Moment bounds for two spin-1 ions joined by two ligands at 80°

The cluster has eight orbitals and 12 electrons, with model parameters in eV:
- ions A and B: orbitals d₁ and d₂ at ε = 0; U = 3, J = 0.5
- ligands L and M: orbitals x and y at ε = −8; U = 4, J = 0.8
Each atom has Σ εᵢnᵢ + U Σ nᵢ↑nᵢ↓, plus Kanamori's (U − 5J/2)nᵢnⱼ − 2J Sᵢ·Sⱼ + J(c†ᵢ↑c†ᵢ↓cⱼ↓cⱼ↑ + h.c.) for each pair of its orbitals. The hopping −t Σσ (c†ᵢσ cⱼσ + h.c.) has t = 0.96 for A(d₁)–L(x) and A(d₁)–M(x); t = −0.96 for B(d₁)–L(x) and B(d₁)–M(x); t = 1.15 for A(d₁)–L(y), B(d₁)–L(y), A(d₁)–M(y) and B(d₁)–M(y); t = 0.1 for A(d₁)–B(d₁).

E(S) is this finite model's lowest energy with total spin S, measured from −29 eV, the rounded minimum without hopping. Do high-degree operators on single atoms or bilinears between atoms give the better lower bound?

Bounds are rounded outwards (lower ones down, upper ones up). Gaps and percentages come from the printed numbers, and those marked ≤ are rounded up.

Writing n(s) for n electrons with spin s, the interacting atoms have these lowest energies at and near their fillings:
- A and B: 1(1/2) at 0; 2(0) at 2.5; 2(1) at 1.5; 3(1/2) at 6.5
- L and M: 2(0) at −12.8; 2(1) at −14.4; 3(1/2) at −16; 4(0) at −16

Without hopping, a lowest state has 2(1) on A, 4(0) on L, 4(0) on M and 2(1) on B, at 1.5 − 16 − 16 + 1.5. With it, numerical eigenvectors give E(0) ≤ −1.53952, E(1) ≤ −1.54065 and E(2) ≤ −1.54289. For certified lower bounds we minimize ⟨H⟩ over symmetric moments that make ⟨X†Y⟩ positive semidefinite for X and Y in one list for the whole cluster, in a state annihilated by Σnᵢ − 12, by the total Sᶻ − S and S⁺, and by operators that lead to an impossible sector. The list always has 1, c, c† and the bilinears within each atom.

One route adds the bilinears between atoms, which gives the D, Q and G conditions. The other makes each interacting atom's density matrix positive, and adds the spin-½ parts of its cubic operators c†cc and quintic ones c†c†ccc, with adjoints, in which just one orbital, a hopping one, appears an odd number of times. For example, with A's orbitals numbered in order, the commutator of c₁↑ with that atom's energy is 3n₁↓c₁↑ + 1.5n₂↑c₁↑ + 2n₂↓c₁↑ − 0.5S⁻₂c₁↓ + 0.5c†₁↓c₂↓c₂↑. Spin dressing adds Sᶻc↑ + S⁻c↓, with an ion's spin and another atom's hopping electron.

constraints | moments for each S | seconds | E(0) ≥ | E(1) ≥ | E(2) ≥ | gap/|E(1)|
atomic density matrices | 111, 225, 225 | 0.3 | −1.875 | −1.852 | −1.5525 | 20%
those + cubic | 283, 569, 569 | 1.6 | −1.697 | −1.651 | −1.54301 | 7.2%
those + cubic + quintic | 679, 1361, 1361 | 12 | −1.681 | −1.644 | −1.54301 | 6.7%
DQG | 289, 696, 696 | 2.2 | −1.5413 | −1.54072 | −1.54290 | ≤0.01%
DQG + atomic density matrices | 299, 713, 713 | 6.9 | −1.5413 | −1.54072 | −1.54290 | ≤0.01%
both routes | 811, 1737, 1737 | 43 | −1.5410 | −1.54069 | −1.54290 | ≤0.01%
both + spin dressing | 998, 2137, 2137 | 76 | −1.53996 | −1.54069 | −1.54290 | ≤0.01%

For the triplet, which hopping takes down to −1.54 eV, DQG ends within 0.07 meV, while the atomic route leaves 103.35 meV. The trial states put the triplet 2.24 meV above the quintet, and the table proves at least 2.2 meV. These are some uncertified optimal moments for S = 1, each rounded on its own, where a hop is Σσ (c†c + h.c.).

mean of | first row | with cubic | DQG | last row | trial state, symmetrized
electrons in A(d₁) | 1.000 | 1.070 | 1.115 | 1.115 | 1.115
electrons in A(d₂) | 1.194 | 1.072 | 1.000 | 1.000 | 1.000
electrons in L(x) | 1.961 | 1.945 | 1.954 | 1.954 | 1.954
electrons in L(y) | 1.845 | 1.913 | 1.931 | 1.931 | 1.931
electrons in B(d₁) | 1.000 | 1.070 | 1.115 | 1.115 | 1.115
electrons in B(d₂) | 1.194 | 1.072 | 1.000 | 1.000 | 1.000
spin squared on A | 1.756 | 1.816 | 1.855 | 1.855 | 1.855
spin squared on B | 1.756 | 1.816 | 1.855 | 1.855 | 1.855
hop A(d₁)–L(x) | 0.202 | 0.310 | 0.283 | 0.283 | 0.283
hop A(d₁)–L(y) | 0.676 | 0.414 | 0.353 | 0.353 | 0.353
hop A(d₁)–B(d₁) | −0.959 | −0.103 | −0.040 | −0.040 | −0.040
hop L(x)–B(d₁) | −0.202 | −0.310 | −0.283 | −0.283 | −0.283
spin product of A and B | −0.729 | −0.798 | −0.888 | −0.888 | −0.888

Scaling every hopping changes the comparison as follows.

S | factor | E(S) ≤ | with cubic | gap | DQG | gap
0 | 0.25 | −0.11100 | −0.1121 | 0.99% | −0.11102 | ≤0.02%
0 | 0.5 | −0.42859 | −0.4425 | 3.2% | −0.42889 | 0.070%
0 | 2 | −7.4589 | −7.5451 | 1.2% | −7.4645 | 0.075%
0 | 4 | −22.7922 | −22.8614 | 0.30% | −22.7976 | 0.024%
1 | 0.25 | −0.11099 | −0.11186 | 0.78% | −0.11100 | ≤0.01%
1 | 0.5 | −0.42886 | −0.4385 | 2.2% | −0.42887 | ≤0.01%
1 | 2 | −6.1754 | −6.333 | 2.6% | −6.1786 | 0.052%
1 | 4 | −17.8678 | −17.993 | 0.70% | −17.8713 | 0.020%
2 | 0.25 | −0.11095 | −0.11096 | ≤0.01% | −0.11096 | ≤0.01%
2 | 0.5 | −0.42941 | −0.42942 | ≤0.01% | −0.42942 | ≤0.01%
2 | 2 | −4.78324 | −4.78388 | 0.013% | −4.78325 | ≤0.01%
2 | 4 | −12.52896 | −12.5302 | ≤0.01% | −12.52897 | ≤0.01%